Free energy of the spin-½ transverse-field Ising antiferromagnet on the kagome lattice at T = 2

The infinite kagome lattice has sites A, B and C in each cell (x,y). The bonds are A–B, A–B(−1,0), A–C, A–C(0,−1), B–C, B–C(1,−1) and their translates, where a bare letter means cell 0. Each site has Pauli matrices X, Y, Z, and H is the sum of XᵢXⱼ over bonds and −Zᵢ over sites. Bound f = −T ln tr e^(−H/T) per site.

Bounds are rounded outwards (lower ones down, upper ones up). Gaps and their scale Δ come from the printed numbers, and Δ is rounded up.

Cover the lattice with copies of a tile of N sites. The product of their Gibbs states gives Nf ≤ −T ln tr e^(−H_tile/T) + ⟨cut bonds⟩ (Gibbs–Bogoliubov). For a lower bound, put bonds related by H's symmetries in one class, and divide each coupling in the tile by the share of its class that the tiles keep. H is then the mean of that tiling's symmetric images, and as f is concave in H, Nf is at least the scaled tile's free energy.

The tile 1 = A, 2 = B, 3 = C has these levels.
even number of ↓: on ↑↑↑, ↑↓↓, ↓↑↓, ↓↓↑, [−3, 1, 1, 1; 1, 1, 1, 1; 1, 1, 1, 1; 1, 1, 1, 1] gives −2√3, 0 (×2), 2√3
odd number of ↓: on ↑↑↓, ↑↓↑, ↓↑↑, ↓↓↓, [−1, 1, 1, 1; 1, −1, 1, 1; 1, 1, −1, 1; 1, 1, 1, 3] gives −2 (×2), 0, 4
The trace is e^(1.732) + 2e^(1) + 3 + e^(−1.73) + e^(−2) ≈ 14.4011, and the cut bonds average zero, so f ≤ −1.7782. Scaling 1–2, 1–3, 2–3 by 2 makes the trace e^(2.1458) + 2e^(3/2) + 2e^(1/2) + e^(0.232) + e^(−3.15) + e^(−3.23) ≈ 22.153, so f ≥ −2.0654.

These are the bounds from the most compact tiles found, with times that leave out that search.
N | bonds kept | f ≥ | f ≤ | time
3 | 3 of 6 | −2.0654 | −1.7782 | 0.01 s
6 | 7 of 12 | −2.0763 | −1.8131 | 0.02 s
9 | 12 of 18 | −2.0124 | −1.8293 | 0.1 s

Now order the sites by y, then x, then letter. Give each a shield, a few earlier sites, and let h be its bonds to earlier sites plus its field. By strong subadditivity, f is at least the mean over sites of ⟨h⟩ − T[S(site and shield) − S(shield)]. Each term alone is at least −T ln λmax(R), where R is e^(−h/T) traced over the site.
A has the earlier neighbours B(−1,0), C(0,−1), and R has eigenvalues 2.255 (×2), 3.386 (×2). Its shield then grows by C(1,−1), C(−1,0).
B has the earlier neighbours A, C(1,−1), and R has eigenvalues 2.255 (×2), 3.386 (×2). Its shield then grows by C(2,−1), C(−1,0).
C has the earlier neighbours B, A, and R has eigenvalues 2.255 (×2), 3.386 (×2). Its shield then grows by C(−1,0), C(2,−1).
So −(2/3) ln(3.386 × 3.386 × 3.386) gives f ≥ −2.44. The Markov entropy decomposition instead minimizes that mean over density matrices that agree wherever their images under H's symmetries overlap, with shields grown to k sites. Its gap to the best tiling's f ≤ −1.8293 is given relative to Δ = 0.547, the most that the best lower bound lets f lie below −T ln 2.
k | unknown averages | f ≥ | gap/Δ | time
2 | 15 | −1.9559 | 23% | 0.1 s
3 | 101 | −1.9349 | 19% | 0.3 s
4 | 539 | −1.9332 | 19% | 2 s

These are some uncertified averages in the density matrices that attain those bounds, with a dash where none of them holds the sites.
average | k = 2 | k = 3 | k = 4
⟨XX⟩ on A, B | −0.264 | −0.256 | −0.255
⟨Z⟩ on A | 0.391 | 0.396 | 0.397
⟨XX⟩ on A, C(1,−1) | 0.852 | 0.117 | 0.086
⟨XX⟩ on B(−1,0), C(1,−1) | – | −0.189 | −0.026
⟨XX⟩ on C(0,−1), C(1,−1) | – | 0.012 | −0.042
⟨XX⟩ on A, C(2,−1) | – | 0.742 | 0.103

With translations as the only lattice symmetry, k = 3 gives −1.9370. For comparison, the high-temperature series −T ln 2 − (3/2)T⁻¹ + (2/3)T⁻² + (11/12)T⁻³ is no bound. It is set beside the bounds on f here.
T | k = 3 ≥ | tiles ≤ | series
8 | −5.722 | −5.683 | −5.720
4 | −3.099 | −3.030 | −3.092
2 | −1.935 | −1.829 | −1.855
1 | −1.496 | −1.364 | −0.610
1/2 | −1.376 | −1.232 | 6.653